A moment hierarchy for V₂₄ as a truncated octahedron

All 24 sites are V⁴⁺ (s = 1/2). H = Σ J Sᵢ·Sⱼ over 36 bonds (model values, cm⁻¹):
J = 120 on 1–6, 2–3, 4–5, 7–18, 8–9, 10–11, 12–13, 14–15, 16–17, 19–20, 21–22, 23–24
J = 40 on 1–2, 1–16, 2–15, 3–4, 3–12, 4–11, 5–6, 5–8, 6–7, 7–8, 9–10, 9–20, 10–21, 11–12, 13–14, 13–22, 14–23, 15–16, 17–18, 17–24, 18–19, 19–24, 20–21, 22–23
It has 1.7×10⁷ states and 48 site symmetries. Enclose its ground-state energy E₀.

Bounds are rounded outwards (lower ones down, upper ones up). Gaps and percentages come from the printed bounds.

Luttinger–Tisza. The matrix J has det(x − J) = (x + 200)(x + 120)³(x − 120)³(x − 200)(x² − 80x − 14400)³(x² + 80x − 14400)³(x² − 11200)². Its lowest eigenvalue is −200, so J + μ ⪰ 0 for μ = 200. Then H + ½Σ μSᵢ² is a sum of squares, and E₀ ≥ −½Σ μ s(s+1) = −½(24×200×0.75) ≥ −1800.0. With s² instead, unentangled states have ⟨H⟩ ≥ −600.0.

Or split H into solvable pieces and their symmetry images, and add up the minima. S(A) sums the spins on the sites A:
  20 S₁·S(2,6) ≥ −20×(1/2)×(1 + 1) = −20 [48 images]
  40 S₁·S₆ ≥ −40×(1/2)×(1/2 + 1) = −30 [12 images]
Pairs in several pieces get their full J: 2×20 = 40 on 1–2; 40 + 4×20 = 120 on 1–6 (and pairs equivalent by symmetry). So E₀ ≥ −48×20 − 12×30 = −1320. Luttinger–Tisza's optimum would make 20 S₁·S(2,6) ≈ −30, below its minimum.

Singlets on 1–6, 2–3, 4–5, 7–18, 8–9, 10–11, 12–13, 14–15, 16–17, 19–20, 21–22, 23–24 give E₀ ≤ −12×90 = −1080.

Matrix-product states of spin 0 keeping 10, 30, 100 and 300 multiplets (7 s) certify E₀ ≤ −1114.2, −1117.0, −1117.21 and −1117.21. From below, minimize ⟨H⟩ over moments that obey ⟨O†O⟩ ≥ 0 for O in a growing span of operators, and two commutator conditions that any ground state meets. Quadratics are Sᵢ·Sⱼ, Sᵢ×Sⱼ and the symmetric traceless tensors SᵢᵃSⱼᵇ. Gaps are relative to the best trial energy, −1117.21:
  the identity and the 24 spins, which is Luttinger–Tisza with the best μ (12 moments, <0.1 s): E₀ ≥ −1800.0, gap 61%
  + quadratics on the 36 bonds (71 moments, 0.1 s): E₀ ≥ −1124.7, gap 0.67%
  + quadratics on 96 pairs within distance 2 (290 moments, 0.5 s): E₀ ≥ −1120.7, gap 0.31%
  + quadratics on all 276 pairs (776 moments, 4 s): E₀ ≥ −1118.6, gap 0.12%
  + ⟨[H, Sᵢ·Sⱼ×Sₖ]⟩ = 0 (776 moments, 3 s): E₀ ≥ −1118.5, gap 0.12%
  + ⟨[O†, [H, O]]⟩ ≥ 0 (776 moments, 12 s): E₀ ≥ −1118.01, gap 0.072%
  + Sᵢ(Sⱼ·Sₖ) and Sᵢ·Sⱼ×Sₖ on connected sites (1446 moments, 16 s): E₀ ≥ −1117.37, gap 0.014%
So −46.558 ≤ E₀/24 ≤ −46.550. Entanglement gains at least −600 + 1117.21 = 517.21 cm⁻¹, and the enclosure's width, 0.16, is 0.031% of that.

The quadratics gain 681.4 in reaching −1118.6. That bound falls to −1119.3 (under 1% of the gain lost) without Sᵢ·Sⱼ, falls to −1119.9 (under 1% of the gain lost) without Sᵢ×Sⱼ and barely changes without the tensors.

Uncertified mean ⟨Sᵢ·Sⱼ⟩ in the last relaxation (trial state in brackets), for 216 of the 276 pairs:
  distance 1: −0.089 (−0.088) on 24 pairs like 1–2, −0.716 (−0.717) on 12 pairs like 1–6
  distance 2: 0.077 (0.076) on 48 pairs like 1–3, 0.027 (0.026) on 12 pairs like 1–15
  distance 3: −0.081 (−0.080) on 24 pairs like 1–4, −0.026 (−0.026) on 24 pairs like 1–8, −0.019 (−0.018) on 24 pairs like 1–12
  distance 4: 0.025 (0.025) on 12 pairs like 1–9
  distance 5: −0.019 (−0.018) on 24 pairs like 1–10
  distance 6: 0.011 (0.011) on 12 pairs like 1–21
The pieces' gap of 18% arises as the trial state's unrounded correlations give 20 S₁·S(2,6) ≈ −16.1 against −20 and 40 S₁·S₆ ≈ −28.7 against −30.

With ⟨H⟩ at most the trial energy, quadratics and commutators certify that in any ground state ⟨Sᵢ·Sⱼ⟩, averaged over the 24 pairs like 1–2, is in [−0.096, −0.084], out of [−0.75, 0.25]. Likewise S(S+1) ≤ 0.1, so the total spin is 0. As no loop is frustrated, Lieb–Mattis agrees.